Carrying a lower bound's operators from one molecule to another: one Ne–Ne σ bond and three lone pairs of Ne₂²⁺ at 1.47 Å

Ne₂²⁺, with its nuclei 1.47 Å apart along z. We keep 8 electrons in 5 delocalized RHF/cc-pVDZ orbitals, named by their main parts, and freeze the other 10. Filled in the mean field: 1 = py(Ne1) + py(Ne2), 2 = px(Ne1), 3 = σ(Ne1–Ne2), 4 = py(Ne1) − py(Ne2). Empty: 5 = σ*(Ne1–Ne2).

Let a_p and b_p remove an up and a down electron from orbital p, and E_pq = a_p†a_q + b_p†b_q. Then H = Σ h_pq E_pq + ½ Σ (pq|rs) (E_pq E_rs − δ_qr E_ps) is defined by these rounded integrals, with h_pq = h_qp and (pq|rs) = (qp|rs) = (rs|pq). Any others are set to zero. That can drop small repulsion integrals, apart from their mean field, which we add to h. With that and the rounding, this H is only a model of the active space. Energies are in millihartree.
h11 = −6467, h22 = −7109, h33 = −6713, h44 = −6456, h55 = −6463, h14 = −650, h35 = −601
(11|11) = 727, (11|22) = 677, (11|33) = 677, (11|44) = 740, (11|55) = 696, (22|22) = 1137, (22|33) = 680, (22|44) = 688, (22|55) = 702, (33|33) = 755, (33|44) = 683, (33|55) = 757, (44|44) = 755, (44|55) = 707, (55|55) = 784
(12|12) = 28, (13|13) = 31, (14|14) = 396, (15|15) = 30, (23|23) = 28, (24|24) = 29, (25|25) = 31, (34|34) = 25, (35|35) = 343, (45|45) = 32
(22|14) = 339, (22|35) = 315
(12|24) = 29, (13|45) = 30, (14|35) = 315, (15|34) = 27, (23|25) = 29

E₀ is the lowest energy of this finite-basis H for 8 electrons with total spin 0. ⟨H⟩ is linear in the moments γ_pq = ⟨E_pq⟩ and Γ(pq|rs) = ⟨E_pq E_rs⟩ − δ_qr γ_ps, the spin-free one- and two-electron reduced density matrices (RDMs). As H is real, we can take the state to be real, with γ_pq = γ_qp and Γ(pq|rs) = Γ(rs|pq) = Γ(qp|sr). Minimizing ⟨H⟩ over all values of the moments that meet a chosen set of necessary conditions is a semidefinite program, and gives a lower bound (the variational 2-RDM method, or bootstrap).

Our operators are the excitations E_pq, the triplet excitations M_pq = √6 b_p†a_q, the singlet pairs S_pq = b_q a_p + b_p a_q, the triplet pairs T_pq = √6 a_q a_p, the hole pairs S† and T†, and c_p = √2 a_p and c†. The square roots only clear fractions. Averaging a state over all directions of its spin leaves γ and Γ unchanged, so we always do so, for trial states too. Then γ and Γ determine the averages of our operators' products. Normal ordering gives
⟨E_pq†E_rs⟩ = δ_pr γ_qs + Γ(qp|rs)
⟨M_pq†M_rs⟩ = 3δ_pr γ_qs − Γ(qp|rs) − 2Γ(qs|rp)
⟨T_pq†T_rs⟩ = Γ(pr|qs) − Γ(ps|qr)
For holes, add 2δ_pq w_rs + 2δ_rs w_pq − δ_ps w_rq − δ_rq w_ps to each Γ(pq|rs), where w = δ − γ.

The N-representability conditions that we impose are:
- Sum rules, two for the number of electrons and one for the total spin: Σ γ_pp = 8, Σ_r Γ(pq|rr) = 7γ_pq and Σ_r Γ(pr|rq) = −2γ_pq.
- Box bounds: 0 ≤ γ_pp ≤ 2, 0 ≤ Γ(pp|qq) ≤ 4, and any other γ is within ±1 and Γ within ±2.
- ⟨A†A⟩ ≥ 0 for each single operator A above.
- The square O†O has ⟨O†O⟩ ≥ 0 for every real combination O of the operators in a chosen basis, so that their moment matrix ⟨A†B⟩ is positive semidefinite. It has a block for each type of operator, and the constant 1 counts as type E. Complete blocks give the P (S, T), Q (S†, T†) and G (E, M) conditions. With only two holes, Q alone would already be exact.

This H is small enough to diagonalize, so we do that first. To make a trial state, we take the main kets of the exact lowest state, and optimize and round their amplitudes. This trial state, which we don't normalize, gives an upper bound. In its kets, pq creates the singlet pair a_p†b_q† + a_q†b_p†, and pp creates a_p†b_p†.
ψ = 50|11 22 33 44⟩ − 19|11 22 44 55⟩ − 3|11 22 33 55⟩ − |11 33 44 55⟩
Its energy is U ≈ −34741.897, and its correlation energy, counted from its first ket, is 132. The orbitals hold 2.00, 2.00, 1.75, 1.99 and 0.26 electrons. By the gap we mean U minus the lower bound, and by a gain or loss a rise or fall of the lower bound. We also solve with complete blocks beforehand, and use that bound and E₀ to judge our progress and decide when to stop.

We start from the 61 operators that come nearest to annihilating ψ, and add 4 by a quick search that, after each solve, takes the candidate with the highest estimated gain per operator. That gives this basis:
Block E: all but E11, E33, E44, E51, E52 and E54
Block M: all but M31, M32, M34, M35, M51, M52, M53 and M54
Block S: S15, S25, S35, S45, S55
Block S†: all but S33†
Block T: T15, T25, T35, T45
Block c: c5
Block c†: all but c5†
The bound is then −34787.9.

At each step we look for single operators or small groups that would rule out the current minimizer, and shortlist them, mainly by cheap estimates that use ψ. We try each candidate by solving again, and keep the one that raises the bound most per operator. Those that we show or work through are picked afterwards: the winner, and a sample that favours large gains and violations. Choices are made before rounding, and ties or very near ties are broken arbitrarily. Gains, losses and computed bounds follow from the rounded gaps, so a very small gain or loss shows as zero. Moments, matrix entries, weights and other diagnostics are each rounded from unrounded values, so they can disagree in the last digits, or show as zero when small. Numbers are computed in floating point unless they are called proved. Proved bounds are rounded outwards, and the windows between them come from the printed numbers, as do percentages. By the minimizer we mean the optimal moments, taken near their analytic centre if they aren't unique.

The dual solution is a certificate: it writes ⟨H⟩ as the bound plus nonnegative terms, such as weighted squares. A term's slack is its value in ψ, so the slacks add up to the gap and show where the bound, or ψ, falls short. In a tight certificate, an operator's square can therefore have a large weight only if the operator nearly annihilates ψ. A certificate's split into squares isn't unique, so squares that we quote in different places can come from different splits. In tables, O combines the new operators, and perhaps some already in the basis, so that its square has a negative average at the minimizer.

Step 1. The gap is 46.0. We try 22 candidates, and show 6.
Slack in each block or other part of the certificate, leaving out any that rounds to zero: single operators 27.4, E 14.2, S† 4.4.
Terms with most slack, taking at most one from each block: the square of S33† with weight 54 has 27; the square of E35 + 0.63 E14 + 0.59 E22 − 1.18 + … with weight 348 has 8.
add | O | ⟨O†O⟩ | in ψ | gain
M35, M53 | M35 − 0.5 M53 | −1.7 | 0.08 | 28.0
S33 | S55 + 0.5 S33 | −0.92 | 0.068 | 8.9
S33† | S33† + 0.5 S55† | −1.1 | 0.05 | 43.9
T12†, T24† | T12† − T24† | −0.12 | 0 | 3.2
T13†, T45† | T13† + T45† | −0.058 | 0 | 0.4
T15†, T45† | T15† − T45† | −0.092 | 0 | 0.5
We keep S33†, which puts a singlet pair into σ(Ne1–Ne2). To see why S33† and S55† go together, note that S33†|11 22 44 55⟩ = S55†|11 22 33 44⟩. These kets have amplitudes −19 and 50 in ψ, so they cancel in S33† + 0.38 S55†. Its square averages to 0 in ψ, against 0.50 for S33† alone. The new certificate has S33† in the square of S33† + 0.4 S55† + 0.16 S11† + 0.16 S22† + …, with weight 45, and its cross terms with S33† supply 72 of the coefficient 343 of Γ(35|35) in ⟨H⟩.

Steps 2 and 3, showing only what we keep:
step | gap | add | O | ⟨O†O⟩ | in ψ | gain
2 | 2.097 | T13†, T45† | T13† + T45† | −0.053 | 0 | 0.658
3 | 1.439 | T12†, T24† | T12† − T24† | −0.027 | 0 | 0.882

With 5 operators added, the gap is 0.557. We stop here, and accept this gap against the 0.070 that complete blocks would leave. We try removing each operator in turn, and drop 36 that add little. We keep these, with a gap of 0.557:
Complete blocks: S†
Block E: all but E11, E12, E21, E24, E33, E42, E44, E51, E52, E54 and E55
Block T†: T12†, T13†, T24†, T45†

The sum-of-squares certificate for the conditions that we chose, rounded to rational numbers and verified in exact arithmetic, proves E₀ ≥ −34742.454. These are some of its main squares:
weight | operator | slack
367 | E35 + 0.66 E14 + 0.53 E22 − 1.05 + … | 0.31
100 | S22† + 0.12 S35† + 0.09 S33† + 0.08 S55† + … | 0.14
80 | S44† + 0.83 S11† + 0.09 S55† + 0.08 S33† + … | 0.0001
41 | S33† + 0.38 S55† + 0.05 S11† + … | 0.001
Since E14 puts an electron into the nearly full py(Ne1) + py(Ne2), it nearly annihilates ψ, and its square averages to about 0 there.
Since S22† puts an electron into the nearly full px(Ne1), it nearly annihilates ψ, and its square averages to only 0.0014 there.
Note that S44†|11 22 33 55⟩ = S55†|11 22 33 44⟩. These kets have amplitudes −3 and 50 in ψ, so they cancel in S44† + 0.06 S55†. Its square averages to 0 in ψ, against 0.013 for S44† alone.

With the trial state, we have proved −34742.454 ≤ E₀ ≤ −34741.896, a window of 0.558, or 0.42% of ψ's correlation energy. Our earlier diagonalization gave E₀ ≈ −34741.966, so the lower bound is off by 0.488 and the upper by 0.070.

The next molecule: The molecule H₃NO₃ (SMILES ON(O)O, with its heavy atoms numbered from the left), turned about its N–O4 bond so that the dihedral O1–N–O4–H7 is 60° (from 52°). Bond lengths in Å: N–O4 1.37. We keep 8 electrons in 5 delocalized RHF/6-31G* orbitals, named by their main parts, and freeze the other 26. Filled in the mean field: 1 = σ(N–O4) − sp(O4) + sp(N), 2 = σ(N–O4) − sp(O4) − sp(N) + p(O4), 3 = σ(N–O4) + sp(O4), 4 = σ(N–O4) − sp(N) − p(O4). Empty: 5 = σ*(N–O4). We choose molecules whose active orbitals, when localized, have the same pattern of σ and π bonds, if any. We number each one's orbitals to match the last as well as we can, by their integrals and mean-field density, and carry each operator over by those numbers. H now has these integrals:
h11 = −4410, h22 = −4313, h33 = −5257, h44 = −4022, h55 = −4008, h12 = −225, h13 = 78, h14 = −318, h15 = −127, h23 = −96, h24 = 296, h25 = 169, h34 = −165, h35 = 346, h45 = 219
(11|11) = 605, (11|22) = 550, (11|33) = 596, (11|44) = 547, (11|55) = 571, (22|22) = 603, (22|33) = 607, (22|44) = 536, (22|55) = 576, (33|33) = 795, (33|44) = 560, (33|55) = 701, (44|44) = 564, (44|55) = 561, (55|55) = 719
(12|12) = 84, (13|13) = 109, (14|14) = 140, (15|15) = 61, (23|23) = 75, (24|24) = 112, (25|25) = 59, (34|34) = 48, (35|35) = 143, (45|45) = 53
(11|12) = 34, (11|13) = −28, (11|14) = 48, (11|15) = 11, (11|23) = −10, (11|24) = −21, (11|25) = −31, (11|34) = −10, (11|35) = −25, (11|45) = −34, (22|12) = 58, (22|13) = −34, (22|14) = 45, (22|15) = −4, (22|23) = −2, (22|24) = −72, (22|25) = −36, (22|34) = 28, (22|35) = −65, (22|45) = −31, (33|12) = 39, (33|13) = −10, (33|14) = 60, (33|15) = 58, (33|23) = 38, (33|24) = −60, (33|25) = −19, (33|34) = 51, (33|35) = −80, (33|45) = −41, (44|12) = −10, (44|13) = −2, (44|14) = 16, (44|15) = 4, (44|23) = 2, (44|24) = −15, (44|25) = −6, (44|34) = 3, (44|35) = −36, (44|45) = −17, (55|12) = 8, (55|13) = 41, (55|14) = 11, (55|15) = 53, (55|23) = 48, (55|24) = −3, (55|25) = 7, (55|34) = 38, (55|35) = −10, (55|45) = −10
(12|13) = −55, (12|14) = 62, (12|15) = −32, (12|23) = −26, (12|24) = −59, (12|25) = −31, (12|34) = 22, (12|35) = −38, (12|45) = −33, (13|14) = −82, (13|15) = 40, (13|23) = 16, (13|24) = 59, (13|25) = 33, (13|34) = 15, (13|35) = 73, (13|45) = 14, (14|15) = −38, (14|23) = 19, (14|24) = −91, (14|25) = −52, (14|34) = −5, (14|35) = −69, (14|45) = −40, (15|23) = 15, (15|24) = 22, (15|25) = 23, (15|35) = 40, (15|45) = 14, (23|24) = 9, (23|25) = −6, (23|34) = −15, (23|35) = 5, (23|45) = 25, (24|25) = 46, (24|34) = −20, (24|35) = 79, (24|45) = 46, (25|34) = 14, (25|35) = 52, (25|45) = 28, (34|35) = −17, (34|45) = −18, (35|45) = 43

As before, we first diagonalize H, solve with complete blocks, and make a trial state:
ψ = 500|11 22 33 44⟩ − 29|11 22 44 55⟩ − 21|11 22 33 55⟩ − 20|11 33 44 55⟩ + 16|11 23 44 55⟩ − 15|22 33 44 55⟩ + 14|11 22 34 55⟩ + 12|11 24 33 55⟩ + 11|13 22 44 55⟩ + 8|12 33 44 55⟩ + 6|14 22 33 55⟩ + 4|15 22 33 44⟩
Its energy is U ≈ −21013.538, and its correlation energy, counted from its first ket, is 25. The orbitals hold 2.00, 1.99, 1.99, 1.99 and 0.03 electrons.

With the same 34 operators, the bound is −21388 and the gap is 374. This is what removing some of them would lose, for the last H and for this one:
operator | loss before | loss now
1 | 443 | 7
E43 | 0.075 | 259
S12† | 2.81 | 875
S34† | 0.806 | 804
S44† | 125.7 | 964
T24† | 1.359 | 217

Step 1. The gap is 374. We try 23 candidates, and show 9.
Slack by part: box bounds 368, E 5, S† 1.
Terms with most slack: 110(2 + Γ(15|42)) has 220; 62(2 − Γ(12|43)) has 124.
(a) The minimizer has Γ(12|43) = 2 (0.00 in ψ; coefficient 44 in ⟨H⟩, counting every term with this moment) and Γ(12|45) = 1.99 (0.00 in ψ; coefficient −66 in ⟨H⟩). For A = M24, B = M13 and C = M15,
⟨A†A⟩ = 3γ44 − 2Γ(22|44) − Γ(24|42) = 0.16
⟨A†B⟩ = −2Γ(12|43) − Γ(13|42) = −2, ⟨B†B⟩ = 3γ33 − 2Γ(11|33) − Γ(13|31) = 0.07
⟨A†C⟩ = −2Γ(12|45) − Γ(15|42) = −1.99, ⟨B†C⟩ = 3γ35 − 2Γ(11|35) − Γ(13|51) = −0.02, ⟨C†C⟩ = 3γ55 − 2Γ(11|55) − Γ(15|51) = 0.04
So O = A + 0.7B + 0.7C has ⟨O†O⟩ = −5.4, against 0.02 in ψ.
Adding M13, M15 and M24 would constrain Γ(15|42), Γ(12|43) and Γ(13|42), whose box-bound terms have slack 220 + 124 + 24 = 368. They gain 273.
(b) The minimizer has γ55 = 0.14 (0.03 in ψ) and γ24 = 0.027 (−0.006 in ψ; coefficient 592 in ⟨H⟩). For A = T25† and B = T45†,
⟨A†A⟩ = 6 − 3γ22 − 3γ55 + Γ(22|55) − Γ(25|52) = 0
⟨A†B⟩ = −3γ24 + Γ(24|55) − Γ(25|54) = −0.24, ⟨B†B⟩ = 6 − 3γ44 − 3γ55 + Γ(44|55) − Γ(45|54) = 0
So O = A + B has ⟨O†O⟩ = −0.48, against 0 in ψ.
Adding T25† gains 3.
(c) The minimizer has Γ(12|43) = 2 (0.00 in ψ; coefficient 44 in ⟨H⟩), γ11 = 1.97, γ33 = 1.98, Γ(12|21) = −1.92 and Γ(34|43) = −1.94. For O = E21 − E43,
⟨O†O⟩ = [γ11 + Γ(12|21)] + [γ33 + Γ(34|43)] − 2Γ(12|43) = 0.05 + 0.04 − 4.00 = −3.91, against 0.01 in ψ.
Adding E21 would constrain Γ(12|43), whose box-bound term has slack 124. It gains 370.
Gains from other candidates: E24 → 372; M21, M43 and M45 → 317; T14† → 4; T14†, T23† and T25† → 373; T14† and T25† → 225; T23† → 3.
We keep E24. The operator E24 − 0.8 E34 puts an electron into the combination of orbitals φ2 − 0.8φ3 (where φ_p is orbital p), which already holds 2.00 electrons. So its square averages to only 0.00083 in ψ, against 0.0080 for E24 alone. The new certificate has E24 in the square of E24 − 0.69 E14 − 0.54 E34 + 0.32 E13 + 0.67 + …, with weight 115, and its cross terms with E24 supply 74 of the coefficient 118 of Γ(13|42) in ⟨H⟩.

Step 2. The gap is 1.572. We try 22 candidates.
Terms with most slack: the square of E15 − 0.93 E14 + 0.87 E24 + 0.52 E13 + … with weight 85 has 0.68; the square of S11† + 0.6 S13† + 0.49 S35† + 0.47 S22† + … with weight 105 has 0.30.
As a check, we then solve for each operator not yet in block E, with these gains: E11 → 0.579; E12 → 0.574; E21 → 0.586; E33 → 0.459; E42 → 0.315; E44 → 0.328; E51 → 0.638; E52 → 0.368; E54 → 0.189; E55 → 0.382.
And for each not yet in block T†: T14† → 0.448; T15† → 0.326; T23† → 0.507; T25† → 0.722; T34† → 0.510; T35† → 0.488.
The best of these is also the best of our candidates. We keep T25†.

Step 3. The gap is 0.850. We try 20 candidates.
Slack by part: E 0.67, S† 0.18.
Terms with most slack: the square of E24 − 0.95 E14 + 0.52 E41 − 0.62 + … with weight 109 has 0.34; the square of S14† − 0.91 S13† − 0.75 S11† − 0.68 S22† + … with weight 62 has 0.18.
As a check, we then solve for each operator not yet in block E, with these gains: E11 → 0.207; E12 → 0.245; E21 → 0.076; E33 → 0.241; E42 → 0.132; E44 → 0.039; E51 → 0.309; E52 → 0.162; E54 → 0.080; E55 → 0.150.
And for each not yet in block T†: T14† → 0.149; T15† → 0.161; T23† → 0.224; T34† → 0.164; T35† → 0.333.
The best of these is also the best of our candidates. We keep T35†, which puts a triplet pair into σ(N–O4) + sp(O4) and σ*(N–O4).

With 3 operators added, the gap is 0.517. We stop here, and accept this gap against the 0.055 that complete blocks would leave. We try removing each operator in turn, but drop none.

The sum-of-squares certificate for the conditions that we chose, rounded to rational numbers and verified in exact arithmetic, proves E₀ ≥ −21014.056. These are some of its main squares:
weight | operator | slack
621 | S13† + 0.14 S23† + 0.11 S34† + 0.07 S14† + … | 0.01
579 | S23† + 0.18 S24† + 0.15 S33† + 0.14 S45† + … | 0.01
500 | S34† − 0.19 S11† + 0.17 S12† + 0.16 S24† + … | 0.003
212 | E35 − 0.56 E25 − 0.52 E13 + 0.35 E43 + … | 0.08
The operator E35 − 1.3 E25 puts an electron into the combination of orbitals φ3 − 1.3φ2, which already holds 2.00 electrons. So its square averages to only 0.0013 in ψ, against 0.011 for E35 alone.

With the trial state, we have proved −21014.056 ≤ E₀ ≤ −21013.537, a window of 0.519, or 2.1% of ψ's correlation energy. Our earlier diagonalization gave E₀ ≈ −21013.593, so the lower bound is off by 0.463 and the upper by 0.056.

Here is a summary, with the gap that each H has if we give it the final basis, or complete blocks:
molecule | gap at first | added | dropped | kept | gap then | with the final basis | with complete blocks
1 | 46.0 | 5 | 36 | 34 | 0.557 | 0.557 | 0.070
2 | 374 | 3 | 0 | 37 | 0.517 | 0.517 | 0.055